A one-dimensional cluster ABC with contact forces

The real line holds one particle A of mass 5, one particle B of mass 3 and one particle C of mass 9. H = Σpᵢ²/2mᵢ + Σgᵢⱼδ(xᵢ − xⱼ) over three pairs (ħ = 1), where g(AB) = −2, g(AC) = −1 and g(BC) = −2. Is ABC stable, and where is the bottom E of its spectrum?

Decimal bounds, including those on the margin of stability, are rounded outwards (lower ones down, upper ones up). Percentages come from the printed bounds.

A pair of reduced mass μ has the cusp exp(−κ|x|), with κ = −μg: κ(AB) = 2 × 15/8 = 15/4, κ(AC) = 1 × 45/14 = 45/14 and κ(BC) = 2 × 9/4 = 9/2. So AB is bound at −½ × 15/4 × 2 = −15/4, AC is bound at −½ × 45/14 × 1 = −45/28 and BC is bound at −½ × 9/2 × 2 = −9/2.

Hall–Post: the internal kinetic energy is the sum of the pairs' relative ones with weights (mᵢ + mⱼ)/17, and each weight divides that pair's energy. That gives E ≥ −(15/4)/(8/17) − (45/28)/(14/17) − (9/2)/(12/17) = −25551/1568 ≥ −16.2953.

Barta: E is at least the least Hψ/ψ of any positive ψ. The product ψ of the three cusps cancels every δ, and decays in each gap at the rate a = Σκ of the pairs spanning it. With vᵢ = −∂ᵢ ln ψ/mᵢ, the three orderings up to reflection have
ordering | a | v | Hψ/ψ = −Σ½mv² | probability
ABC | 195/28, 54/7 | −39/28, −1/4, 6/7 | −7605/1568 − 3/32 − 162/49 = −33/4 | 77/214
ACB | 195/28, 33/4 | −39/28, −1/7, 11/4 | −7605/1568 − 9/98 − 363/32 = −114/7 | 36/107
BAC | 33/4, 54/7 | −11/4, 3/28, 6/7 | −363/32 − 45/1568 − 162/49 = −411/28 | 65/214
The least value, in ACB, proves E ≥ −114/7 ≥ −16.2858. The probabilities go as 1/Πa, and averaging gives E ≤ −38667/2996 ≤ −12.9062.

The v need not be a gradient. Squaring ∂ᵢ + mᵢvᵢ proves E ≥ −max Σ½mv² whenever the separation speeds of two neighbours, before and after their exchange, add up to at least −2g: 4 for AB, 2 for AC and 4 for BC. The optimum rounds to this, with v reversed and negated in mirror images.
ordering | v | Σ½mv²
ABC | −1.75, −0.36, 1.09 | 13.1971
ACB | −1.28, −0.1, 2.45 | 13.14475
BAC | −2.58, 0.03, 0.85 | 13.2381
In ACB, for instance, AC has 1.18 + 0.82 = 2 with CAB and CB has 2.55 + 1.45 = 4 with ABC. Hence E ≥ −13.2381.

For an upper bound, let the rate in a gap depend freely on the two groups that it separates: a = 7.4 for A–BC, 7.8 for B–AC and 8.3 for C–AB.
ordering | probability | v | Σ½mv² | contacts Σga
ABC | 0.3319 | −1.48, −0.3, 83/90 | 9.438 | −14.8 − 16.6 = −31.4
ACB | 0.3532 | −1.48, −2/45, 2.6 | 15.62 | −7.4 − 15.6 = −23
BAC | 0.3149 | −2.6, −0.1, 83/90 | 13.99 | −15.6 − 8.3 = −23.9
The unrounded entries give E ≤ −13.0141, and sums of 3, 8 and 24 such functions give −13.0367, −13.0660 and −13.0723 (0.51 s).

Against E ≤ −13.0723, relative gaps are 25% for Hall–Post, 25% for Barta and 0.90% for the unrounded v, whose bound is −13.1902 (6 ms). Uncertified, the optimum's multipliers (and the trial state) give probability 0.385 (0.366) to ACB, 0.289 (0.318) to ABC and 0.326 (0.316) to BAC, while ⟨δ⟩ is 5.05 (4.94) for AB, 4.96 (5.14) for AC and 5.66 (5.56) for BC.

Thresholds are −9/2 for A + BC, −15/4 for C + AB and −45/28 for B + AC. So ABC is stable, by at least 8.5723 and at most 8.6902, against A + BC.